Low levels of a power plus a logarithm in four dimensions, bounded by tangent power laws

In the continuum in four dimensions, H = −∇² + V(r) (ħ = 1, mass ½), with V(r) = r + ln r. A level (n,ℓ) has n radial nodes and angular momentum ℓ. Bound (0,0), (0,1), (1,0), (0,2), (0,3), (2,0), (1,2), (0,4) and (2,1), with errors relative to each level's kinetic energy.

Bounds are rounded outwards (lower ones down, upper ones up). Errors and gaps come from the printed numbers.

Here V′ = 1/r + 1 is positive, and V″ = −1/r². If V is a convex function of h(r), each tangent c + a h lies below V and bounds every level from below, by min–max. Concavity gives upper bounds. Any contact radius t is valid. The tables round the best t, and give the tangent's a and c, the level in the potential a h, and the bound that results. Errors are measured from the middle of the node count's intervals, in the last table.

For h = −1/r, rV″ + 2V′ = 1/r + 2 is positive, so V is convex in h. Then a = t + t² and c = 1 + 2t + ln(t). The Coulomb levels give E ≥ c − 0.25a²/N², with N = n + ℓ + 1.5. This is best where t³V′ = t² + t³ equals 2N².
level | N | t | a | c | level of a h | lower | error
(0,0) | 1.5 | 1.38 | 3.2844 | 4.082 | −1.199 | 2.88 | 36%
(0,1) | 2.5 | 2 | 6.000 | 5.693 | −1.440 | 4.25 | 24%
(1,0) | 2.5 | 2 | 6.000 | 5.693 | −1.440 | 4.25 | 62%
(0,2) | 3.5 | 2.6 | 9.360 | 7.156 | −1.788 | 5.36 | 18%
(0,3) | 4.5 | 3.1 | 12.71 | 8.331 | −1.994 | 6.33 | 14%
(2,0) | 3.5 | 2.6 | 9.360 | 7.156 | −1.788 | 5.36 | 73%
(1,2) | 4.5 | 3.1 | 12.71 | 8.331 | −1.994 | 6.33 | 39%
(0,4) | 5.5 | 3.6 | 16.56 | 9.481 | −2.266 | 7.21 | 12%
(2,1) | 4.5 | 3.1 | 12.71 | 8.331 | −1.994 | 6.33 | 60%

For h = r², rV″ − V′ = −2/r − 1 is negative, so V is concave in h. Then a = 0.5(1 + t)/t² and c = 0.5(t − 1) + ln(t). The oscillator gives E ≤ c + M√a, with M = 4n + 2ℓ + 4. This is best where t³V′ = t² + t³ equals 0.5M².
level | M | t | a | c | level of a h | upper | error
(0,0) | 4 | 1.72 | 0.4597 | 0.902 | 2.712 | 3.62 | 20%
(0,1) | 6 | 2.3 | 0.3119 | 1.483 | 3.351 | 4.84 | 13%
(1,0) | 8 | 2.9 | 0.2319 | 2.015 | 3.852 | 5.87 | 25%
(0,2) | 8 | 2.9 | 0.2319 | 2.015 | 3.852 | 5.87 | 8.9%
(0,3) | 10 | 3.4 | 0.1903 | 2.424 | 4.362 | 6.79 | 7.0%
(2,0) | 12 | 3.9 | 0.1611 | 2.811 | 4.816 | 7.63 | 26%
(1,2) | 12 | 3.9 | 0.1611 | 2.811 | 4.816 | 7.63 | 17%
(0,4) | 12 | 3.9 | 0.1611 | 2.811 | 4.816 | 7.63 | 5.7%
(2,1) | 14 | 4.3 | 0.1433 | 3.109 | 5.300 | 8.41 | 22%

For h = ln r, rV″ + V′ = 1 is positive, so V is convex in h. Then a = 1 + t and c = t − t ln(t). By scaling, E ≥ c + a[ε − ½ ln a], where ε is a node-count bound for −∇² + ln r.
level | ε | t | a | c | level of a h | lower | error
(0,0) | 1.3861 | 1.53 | 2.530 | 0.879 | 2.333 | 3.21 | 11%
(0,1) | 1.8443 | 2.2 | 3.200 | 0.465 | 4.041 | 4.50 | 8.3%
(1,0) | 2.0094 | 2.4 | 3.400 | 0.299 | 4.752 | 5.05 | 19%
(0,2) | 2.1578 | 2.7 | 3.700 | 0.018 | 5.563 | 5.58 | 6.3%
(0,3) | 2.3962 | 3.2 | 4.200 | −0.522 | 7.050 | 6.52 | 5.5%
(2,0) | 2.3943 | 3.2 | 4.200 | −0.522 | 7.042 | 6.52 | 22%
(1,2) | 2.4881 | 3.5 | 4.500 | −0.885 | 7.812 | 6.92 | 14%
(0,4) | 2.5887 | 3.7 | 4.700 | −1.141 | 8.530 | 7.38 | 4.8%
(2,1) | 2.58 | 3.7 | 4.700 | −1.141 | 8.489 | 7.34 | 20%

For h = r, V″ = −1/r² is negative, so V is concave in h. Then a = 1/t + 1 and c = ln(t) − 1. By scaling, E ≤ c + ε a^(2/3), where ε is a node-count bound for −∇² + r.
level | ε | t | a | c | level of a h | upper | error
(0,0) | 2.8721 | 1.63 | 1.6135 | −0.5114 | 3.9510 | 3.440 | 6.4%
(0,1) | 3.8176 | 2.3 | 1.4348 | −0.1671 | 4.8564 | 4.690 | 3.3%
(1,0) | 4.4931 | 2.7 | 1.3704 | −0.007 | 5.543 | 5.54 | 7.6%
(0,2) | 4.6582 | 2.8 | 1.35714 | 0.0296 | 5.7100 | 5.740 | 2.1%
(0,3) | 5.4291 | 3.3 | 1.30303 | 0.1939 | 6.4769 | 6.671 | 1.4%
(2,0) | 5.8672 | 3.6 | 1.2778 | 0.281 | 6.909 | 7.19 | 6.9%
(1,2) | 5.9858 | 3.7 | 1.27027 | 0.3083 | 7.0208 | 7.330 | 3.7%
(0,4) | 6.1487 | 3.8 | 1.26316 | 0.3350 | 7.1849 | 7.520 | 1.1%
(2,1) | 6.5416 | 4.1 | 1.2439 | 0.411 | 7.566 | 7.98 | 5.3%

A validated node count gives the true levels. They are shown with the gap between the best bounds above, the uncertified kinetic energy and mean radius, and the local power 1 + rV″/V′ there:
level | E between | envelope gap | ⟨T⟩ | ⟨r⟩ | power
(0,0) | 3.3558 and 3.3559 | 17% | 1.32 | 1.63 | 0.62
(0,1) | 4.6355 and 4.6356 | 12% | 1.63 | 2.25 | 0.69
(1,0) | 5.398 and 5.399 | 26% | 1.85 | 2.70 | 0.73
(0,2) | 5.7003 and 5.7004 | 8.4% | 1.90 | 2.81 | 0.74
(0,3) | 6.6397 and 6.6398 | 7.0% | 2.16 | 3.32 | 0.77
(2,0) | 7.031 and 7.032 | 29% | 2.30 | 3.60 | 0.78
(1,2) | 7.2437 and 7.2438 | 18% | 2.34 | 3.68 | 0.79
(0,4) | 7.4943 and 7.4944 | 5.8% | 2.40 | 3.79 | 0.79
(2,1) | 7.846 and 7.847 | 25% | 2.53 | 4.05 | 0.80

Of the eight steps between these levels in order of energy, the envelopes prove (0,0) < (0,1), (0,1) < (1,0), (1,0) < (0,2), (0,2) < (0,3) and (1,2) < (0,4).